The occupation of 25a in sarcosine from energy bounds alone

Sarcosine, C₃H₇NO₂, has the SMILES CNCC(=O)O, whose order numbers its heavy atoms. The conformer taken has these (x, y, z) in Å: C1 (−0.52, 0.43, 1.66), N2 (0.69, −0.12, 1.05), C3 (0.45, −0.79, −0.21), C4 (0.13, 0.14, −1.38), O5 (0.32, 1.34, −1.38), O6 (−0.36, −0.53, −2.44), H on C1 (−1.08, 1.13, 1.02), H on C1 (−0.25, 0.95, 2.59), H on C1 (−1.19, −0.40, 1.94), H on N2 (1.35, 0.63, 0.89), H on C3 (1.33, −1.37, −0.50), H on C3 (−0.37, −1.52, −0.10), H on O6 (−0.50, 0.13, −3.15). Ĥ is the Coulomb Hamiltonian of 8 electrons (40 more are frozen) in 7 orbitals: 21a² 22a² 23a² 24a² of Hartree–Fock (RHF) in cc-pVDZ, and the span of their 3 most occupied MP2 natural virtuals. Its rounded integrals define a finite-basis problem, not the continuum one. Energies are in mEh, with totals counted from E(RHF) = −321.888 Eh. The Fock levels are 21a −514 (44% on H), 22a −479 (58% on O5), 23a −457 (70% on O5), 24a −380 (70% on N2), 25a 406 (59% on C4), 26a 859 and 27a 927. Percentages are uncertified weights of orbitals on atoms (all H together) and, below, of vectors in excitations i → a of the RHF determinant (only the largest are listed).

ψ is the lowest of 490 ¹A states (in C₁), and A is the occupation of 25a, the number of electrons in that orbital. Operators are projected on these states. Enclose ⟨A⟩ in ψ from the concavity of the lowest energy of Ĥ + λA, using a sharp floor under the second level and these trial states, found anew at each λ in fixed orbitals: Ritz vectors in the Hartree–Fock determinant's Krylov spaces. Bounds are rounded outwards. Widths are taken from the printed bounds; other table entries, intermediate steps and diagnostics use unrounded values.

As exceptions, the worked example's bounds on ⟨A⟩, its δ, each λ* and ratios quoted in the text come from the printed numbers. The Ritz bound U is rounded up, and Temple's L down.

The RHF value is 0. A's spectrum lies between A₋ = 0 and A₊ = 2. With ψ as a trial state, the lowest ¹A level of Ĥ + λA obeys E₀(λ) ≤ E₀(0) + λ⟨A⟩. So ⟨A⟩ is enclosed by a Ritz bound U ≥ E₀(0) and Temple's L = E − σ²/(β − E) ≤ E₀(±λ), where E and σ are a trial state's mean energy and spread. β is the second level (at λ = 0, 87% 23a → 25a) rounded down, and is proved by an untimed Cholesky factorization after lifting the lowest state. λ is in mEh.

Krylov 4 (4 functions) has U = −45.611. At λ = 100, L = −43.0040 − 9.7038²/(491 + 43.0040) ≈ −43.181, so ⟨A⟩ ≥ (−43.181 + 45.611)/100 ≈ 0.024. At λ = −100, L = −48.9361 − 18.797²/(290 + 48.9361) ≈ −49.979, so ⟨A⟩ ≤ (−45.611 + 49.979)/100 ≈ 0.044.
λ | E | σ | β | L | ⟨A⟩
−500 | −89.623 | 135 | −107 | none | –
−200 | −53.390 | 27.9 | 189 | −56.596 | ≤ 0.055
−100 | −48.936 | 18.8 | 290 | −49.979 | ≤ 0.044
−50 | −47.165 | 15.7 | 340 | −47.803 | ≤ 0.044
−20 | −46.210 | 14.2 | 370 | −46.693 | ≤ 0.055
0 | −45.612 | 13.3 | 390 | −46.017 | –
20 | −45.042 | 12.4 | 411 | −45.382 | ≥ 0.011
50 | −44.236 | 11.3 | 441 | −44.500 | ≥ 0.022
100 | −43.004 | 9.70 | 491 | −43.181 | ≥ 0.024
200 | −40.882 | 7.33 | 591 | −40.968 | ≥ 0.023
500 | −36.280 | 5.11 | 891 | −36.309 | ≥ 0.018

Summed over excited states, the uncertified curvature −E₀″(0) is χ = 2×0.163²/1122 (79% 22a² → 25a²) + 2×0.0385²/1638 (62% 22a 24a → 25a 26a) + 2×0.0776²/1689 (46% 22a 24a → 25a 27a) + 2×0.0786²/1712 (38% 22a 23a → 25a 26a) + … ≈ 7.45×10⁻⁵. If the uncertainty δ = U − L(0) = 0.406 and χ stayed constant, ±λ would give a width of 2δ/λ + χλ, which is least, 0.016, at λ* = √(0.812/(7.45×10⁻⁵)) ≈ 100. Of the actual 0.020, rounding aside, about 54% comes from the errors of L, 39% from curvature and the rest from the error of U. Upper bounds E cannot replace L: doing so at λ = ±5 would claim [0.02899, 0.02935], and miss the true 0.02964.

For each trial space, trying round λ in a range set by λ*, the excitation gap and A's spread, and with the width in units of 0.0296, the distance from RHF's 0 to the uncertified true 0.0296:
trial | dimension | ms each | δ | λ* | best λ tried | lower | upper | width
RHF | 1 | <0.1 | 210 | 2400 | 2000, −200 | A₋ | A₊ | 68
Krylov 2 | 2 | 0.4 | 9.6 | 510 | 500, −200 | 0.01 | 0.18 | 5.7
Krylov 4 | 4 | 0.8 | 0.41 | 100 | ±100 | 0.024 | 0.044 | 0.68
Krylov 6 | 6 | 1 | 0.0093 | 16 | ±20 | 0.0285 | 0.0310 | 0.084
Krylov 8 | 8 | 2 | 0.0018 | 7.0 | ±5 | 0.0291 | 0.0302 | 0.037

From Krylov 4 to Krylov 8, δ shrinks 230-fold and the width 18-fold. The largest changes of occupation from RHF are 22a −0.029, 23a −0.015, 25a +0.030, 26a +0.014 and 27a +0.008 (uncertified).

Varying N2–C3 (moving its two sides rigidly), with new orbitals but λ kept near its best value above, Krylov 8 gives:
N2–C3 | RHF value | β − U | δ | λ | lower | upper
1.30 Å | 0 | 429 | 0.0023 | ±10 | 0.0286 | 0.0299
1.45 Å | 0 | 436 | 0.0018 | ±5 | 0.0291 | 0.0302
1.70 Å | 0 | 431 | 0.0044 | ±10 | 0.0293 | 0.0311
2.00 Å | 0 | 265 | 0.089 | ±20 | 0.058 | 0.075
2.30 Å | 0 | 180 | 0.72 | 50, −20 | 0.14 | 0.26